The best shape of cluster for the t–J model on the stacked honeycomb lattice at n = 2/3

Spin-½ electrons move on an infinite three-dimensional lattice with sites A and B in each cell, and the operators c are projected so that no site is doubly occupied. Each cell's bonds, with the far end's cell offset in brackets, are of two types:
  α: A–B, B–A(1,0,0), B–A(0,1,0), with t = 1, J = 0.5
  β (between layers): A–A(0,0,1), B–B(0,0,1), with t = 0.5, J = 0.12
Each site has five bonds.

  H = Σ_bonds [−t T_ij + J(S_i·S_j − (1/4) n_i n_j)],

with T_ij = Σ_σ (c†_iσ c_jσ + h.c.), n_i = n_i↑ + n_i↓ and S_i the spin at i. There are n = 2/3 electrons per site, or 4/3 per cell, and e is the ground-state energy per site.

Which of these clusters of seven sites gives the highest lower bound on e? Sites are named by position, so B100 is site B of cell (1,0,0).
  (a) A000 B000 A001 A002 A003 A004 A005
  (b) A000 B000 A001 A002 A003 A004 B004
  (c) A011 B011 B101 A110 A111 B111 A112
  (d) B000 B001 A010 B010 B100 A101 A110
  (e) A000 B000 B001 A010 B010 A100 B100
  (f) A000 A001 B001 A002 B002 B003 A012
  (g) B000 B001 A010 B010 A100 B100 A110
  (h) A010 B010 A011 B011 B100 A110 A111
  (i) A000 B000 A001 B001 A010 A011 A100

Bounds are rounded outwards (lower ones down, upper ones up). Gaps come from the printed numbers.

Averaging a ground state over the lattice's symmetries keeps its energy and gives equivalent terms equal means. All sites are equivalent. So if a cluster operator h has the same total coefficient, for each type of term, as one cell of H − μ Σ n_i, then 2e − (4/3)μ = ⟨h⟩, which is at least the lowest level λ of h over all sectors of particle number and Sᶻ. Each bound has its own best μ, and a cluster's means refer to a mixture of the lowest states of h with the right density. A cell has three α bonds and two β bonds, so with the sites numbered as listed, equal weights are:
cluster | bonds | shape | weight of a bond (α, β) | of a site
(a) | α 12, β 13 34 45 56 67 | path | 3, 2/5 | 2/7
(b) | α 12 67, β 13 34 45 56 | path | 3/2, 1/2 | 2/7
(c) | α 12 25 35 56, β 45 57 | tree | 3/4, 1 | 2/7
(d) | α 13 26 34 47 57, β 12 | path | 3/5, 2 | 2/7
(e) | α 12 24 26 45 67, β 23 | tree | 3/5, 2 | 2/7
(f) | α 23 45 57, β 12 24 35 56 | 4-ring, three dangling sites | 1, 1/2 | 2/7
(g) | α 13 15 34 47 56 67, β 12 | 6-ring, one dangling site | 1/2, 2 | 2/7
(h) | α 12 26 34 47 56, β 13 24 67 | two 4-rings, one dangling site | 3/5, 2/3 | 2/7
(i) | α 12 25 27 34 46, β 13 24 56 | two 4-rings, one dangling site | 3/5, 2/3 | 2/7

Upper bounds come from trial states. Uncorrelated sites, filled at random, have energy −29/300. A Fermi sea with one fixed spin direction on each site (a net spin of 0.33 per site) gives e ≤ −0.7120. Separate rods holding 7/10 of the bonds, in matrix-product states of bond dimension 120, give e ≤ −0.7896. A gap is the distance from a lower bound to −0.7896, relative to the energy −29/300 + 0.7896 ≈ 0.6929 gained over the uncorrelated sites.

Each bound is at its best μ. N lists the particle numbers in one optimal mixture, with uncertified probabilities.
cluster | equal weights | optimized weights | gap | N | seconds
(a) | −1.7505 | −1.5366 | 108% | 4 (0.33), 5 (0.67) | 0.8
(b) | −1.6451 | −1.5288 | 107% | 4 (0.33), 5 (0.67) | 0.3
(c) | −1.2340 | −1.1338 | 50% | 4 (0.33), 5 (0.67) | 0.5
(d) | −1.4224 | −1.3719 | 84% | 4 (0.33), 5 (0.67) | 0.5
(e) | −1.3161 | −1.1992 | 59% | 4 (0.33), 5 (0.67) | 0.4
(f) | −1.4252 | −1.3122 | 75% | 4 (0.33), 5 (0.67) | 1
(g) | −1.3251 | −1.2762 | 70% | 4 (0.33), 5 (0.67) | 0.3
(h) | −1.2427 | −1.2105 | 61% | 4 (0.33), 5 (0.67) | 0.6
(i) | −1.2223 | −1.1697 | 55% | 4 (0.33), 5 (0.67) | 0.4

Cluster (c) is best after optimization, while with equal weights (i) is best. More bonds do not settle it: (h) has 8, against 6 in (c). Reweighting helps (a) most, by 0.2139.

The weights of (a), at μ = 1.54, round to
  h = −3 T_12 − 0.72 T_13 − 0.23 T_34 − 0.05 T_45 + 1.5 S_1·S_2 − 0.04 S_1·S_3 + 0.28 S_3·S_4 − 0.375 n_1 n_2 − 0.63 n_1 n_3 + 0.6 n_3 n_4 − 0.03 n_4 n_5 − 1.19 n_1 − 1.19 n_2 − 0.24 n_3 − 0.46 n_4.
With 0, 1, 2, … electrons the lowest levels are about 0.00, −4.26, −5.086, −5.130, −5.130, −5.130, −5.120, −4.85. The proved minimum gives e ≥ [−5.1298 + 1.54 × 4/3]/2 ≥ −1.5383. A separate certificate, not shown, has less rounded coefficients, and its own minimum over all particle numbers gives −1.5366.

The weights of (i), at μ = 0.7, round to
  h = −1.7(T_12 + T_25)/2 − 0.71 T_27 − 0.59(T_34 + T_46)/2 − 0.3(T_13 + T_56)/2 − 0.7 T_24 + 0.92(S_1·S_2 + S_2·S_5)/2 + 0.34 S_2·S_7 + 0.24(S_3·S_4 + S_4·S_6)/2 + 0.14(S_1·S_3 + S_5·S_6)/2 + 0.1 S_2·S_4 + 0.09(n_1 n_2 + n_2 n_5)/2 − 0.095 n_2 n_7 − 0.37(n_3 n_4 + n_4 n_6)/2 − 0.11(n_1 n_3 + n_5 n_6)/2 + 0.05 n_2 n_4 − 0.43(n_1 + n_5)/2 − 1.04 n_2 + 0.23(n_3 + n_6)/2 − 0.07 n_4 − 0.09 n_7.
The levels are about 0.00, −2.24, −3.00, −3.19, −3.272, −3.273, −3.11, −2.54. The proved minimum gives e ≥ [−3.2731 + 0.7 × 4/3]/2 ≥ −1.1699. A separate certificate with less rounded coefficients gives −1.1697.

For (c), at μ = 0.78, h is the sum over rows of the coefficient times the average of the operators.
operators | equal share | mean at equal shares (uncertified) | optimized coefficient, rounded
T_ij on α bonds, total −3:
  T_12 | 1/4 | 0.89 | −0.18
  T_25 | 1/4 | 0.39 | −1.02
  T_35, T_56 | 1/2 | 0.59 | −1.8
S_i·S_j on α bonds, total 1.5:
  S_1·S_2 | 1/4 | −0.02 | 0.13
  S_2·S_5 | 1/4 | −0.04 | 0.58
  S_3·S_5, S_5·S_6 | 1/2 | −0.14 | 0.79
n_i n_j on α bonds, total −0.375:
  n_1 n_2 | 1/4 | 0.09 | −0.28
  n_2 n_5 | 1/4 | 0.27 | 0.15
  n_3 n_5, n_5 n_6 | 1/2 | 0.31 | −0.245
n_i, total −1.56:
  n_1 | 1/7 | 0.54 | 0.16
  n_2 | 1/7 | 0.52 | −0.22
  n_3, n_6 | 2/7 | 0.67 | −0.29
  n_4, n_7 | 2/7 | 0.84 | −0.08
  n_5 | 1/7 | 0.57 | −1.13
The terms that leave no choice add −(T_45 + T_57)/2 + 0.24(S_4·S_5 + S_5·S_7)/2 − 0.06(n_4 n_5 + n_5 n_7)/2.
The levels are about 0.00, −2.49, −3.24, −3.288, −3.308, −3.311, −3.306, −2.66. The proved minimum gives e ≥ [−3.3107 + 0.78 × 4/3]/2 ≥ −1.1354. A separate certificate with less rounded coefficients gives −1.1338. Equal weights let ⟨T_12⟩ exceed ⟨T_25⟩ by 0.50, and the optimum brings both to about 0.52.

The gap 0.3442 of (c) splits among the terms of H by the difference of their uncertified means:
term | coefficient per site | mean in the bound | in the best trial state | part of the gap
T_ij on α bonds | −1.5 | 0.52123 | 0.38019 | 0.2116
T_ij on β bonds | −0.5 | 0.32248 | 0.12291 | 0.0998
S_i·S_j on α bonds | 0.75 | −0.13400 | −0.08453 | 0.0371
Three smaller terms, not listed, make up −0.0043.

Two shapes can share H, each adding its own λ. Pairing (c) with (a), (b), (d), (e), (f), (g), (h) or (i) gains nothing at this precision.

Result: −1.1338 ≤ e ≤ −0.7896, a gap of 50%. The lower bound comes from the separate certificate for cluster (c). The best mean-field energy found, −0.7120, is too high by 0.0776 to 0.4218.

With J set to zero, the optimized bounds become (a) −1.2653, (b) −1.2581, (c) −0.9508, (d) −1.1347, (e) −1.0166, (f) −1.0873, (g) −1.0921, (h) −1.0221 and (i) −0.9895, so the lead is unchanged.